Rydberg blockade on an elongated triangular cupola, at detuning Δ = −1

Among 15 atoms, the blockaded pairs are the path 1–2–…–6, the path 7–8–…–12, 1–6, 1–7, 1–13, 2–8, 2–13, 3–9, 3–14, 4–10, 4–14, 5–11, 5–15, 6–12, 6–15, 7–12, 13–14, 13–15, 14–15. No such pair may be doubly excited. In units of half the Rabi frequency, H = −Σ σˣᵢ − Δk on the allowed configurations, where k counts excited atoms and Δ = −1. Bound the lowest energy E₀.

Bounds, including those on Hψ/ψ, ⟨k⟩ and the cliques' levels, are rounded outwards (lower ones down, upper ones up). Widths come from the printed bounds.

Keeping the blockade only inside the cliques {1,2,13}, {3,4,14}, {5,6,15}, {7,8}, {9,10}, {11,12} enlarges the space, which can only lower the energy. Each clique is then a superatom whose drive grows as √size, with lowest level −(−1 + √(1 + 4×3))/2 > −1.303 and −(−1 + √(1 + 4×2))/2 = −1, so E₀ ≥ −3×1.303 − 3×1 = −6.909.

Off-diagonal elements are ≤ 0, so E₀ ≥ min Hψ/ψ for any ψ > 0 (Barta). The N(k) configurations with k excitations leave at most F(k) atoms free to be excited. Take ψ = 0.46ᵏ. Then Hψ/ψ (last column) is lowest for an excited set that leaves the most free:
k | N | such a set | its free atoms | F | −k/0.46 + k − 0.46F ≥
0 | 1 | {} | {1…15} | 15 | −6.9
1 | 15 | {7} | {2…6,9,10,11,13,14,15} | 11 | −6.24
2 | 78 | {1,8} | {3,4,5,10,11,12,14,15} | 8 | −6.03
3 | 172 | {1,8,12} | {3,4,5,10,14,15} | 6 | −6.29
4 | 162 | {1,8,10,12} | {3,5,14,15} | 4 | −6.54
5 | 60 | {1,3,8,10,12} | {5,15} | 2 | −6.79
6 | 8 | {1,3,5,8,10,12} | {} | 0 | −7.05
So this ψ gives E₀ ≥ −7.05. From above, ψ = 0.4ᵏ weights the rows by N×0.16ᵏ ≈ 1, 2.40, 2.00, 0.705, 0.106, 0.00629, 0.000134. The unrounded weights give ⟨k⟩ ≥ 1.4425, so E₀ ≤ −(−1 + 2/0.4)⟨k⟩ ≤ −5.77.

Now let ψ be any function of k. Barta gives E₀ ≥ −6.27 if every ratio r(k) = ψ(k+1)/ψ(k) has F(k)r(k) ≤ 6.27 + k − k/r(k−1). Rounding each down:
  r(0) = 6.27/15 → 0.418
  r(1) = (6.27 + 1 − 1/0.418)/11 → 0.4434
  r(2) = (6.27 + 2 − 2/0.4434)/8 → 0.4699
  r(3) = (6.27 + 3 − 3/0.4699)/6 → 0.4809
  r(4) = (6.27 + 4 − 4/0.4809)/4 → 0.488
  r(5) = (6.27 + 5 − 5/0.488)/2 → 0.512
and finally 6.27 + 6 − 6/0.512 ≈ 0.55 ≥ 0. This is a tridiagonal eigenproblem with squared off-diagonals (k+1)F(k) = 15, 22, 24, 24, 20, 12. Rayleigh's upper bound replaces F(k) by its mean (k+1)N(k+1)/N(k), giving 15, 2²×78/15 ≈ 20.8, 3²×172/78 ≈ 19.8, 4²×162/172 ≈ 15.1, 5²×60/162 ≈ 9.26, 6²×8/60 ≈ 4.80.

Or each excited atom brings its own factor:
atoms | neighbours | factor | true occupation ≈
7…12 | 7: {1,8,12} | 0.52 | 0.11
1…6 | 1: {2,6,7,13} | 0.42 | 0.09
13, 14, 15 | 13: {1,2,14,15} | 0.42 | 0.09
Of the 496 configurations, none is worse than the first of these three:
  {4,6,7,9,11,13} excited, none free: 6 − 3/0.42 − 3/0.52 ≥ −6.913
  {2,4,6,7,9,11} excited, none free: 6 − 3/0.42 − 3/0.52 ≥ −6.913
  none excited, all free: −9×0.42 − 6×0.52 ≥ −6.900
So E₀ ≥ −6.913, against −7.05 with one factor.

Barta's and Rayleigh's bounds, each optimized separately, with parameters counted after symmetry and widths relative to the 5.7966 that driving provably gains:
  ψ(k), from the two tridiagonal eigenvalues (6 parameters): [−6.2693, −5.7774], 8.5%
  a factor per excited atom (3 parameters): [−6.9041, −5.7783], 19%
  × a function of k (8 parameters): [−6.1226, −5.7845], 5.8%
  × a factor per free atom (11 parameters): [−5.8654, −5.7961], 1.2%
  × second-neighbour pair factors (17 parameters): [−5.8361, −5.7963], 0.69%
  eigenvector (all 496 configurations): [−5.7967, −5.7966]

Elsewhere ψ(k) gives [−3.14, −3.05] at Δ = −4, [−8.60, −7.57] at Δ = 0, [−16.40, −14.38] at Δ = 2 and [−120.60, −120.23] at Δ = 20. For large Δ the ends approach −6Δ − 12/Δ and −6Δ − 4.80/Δ.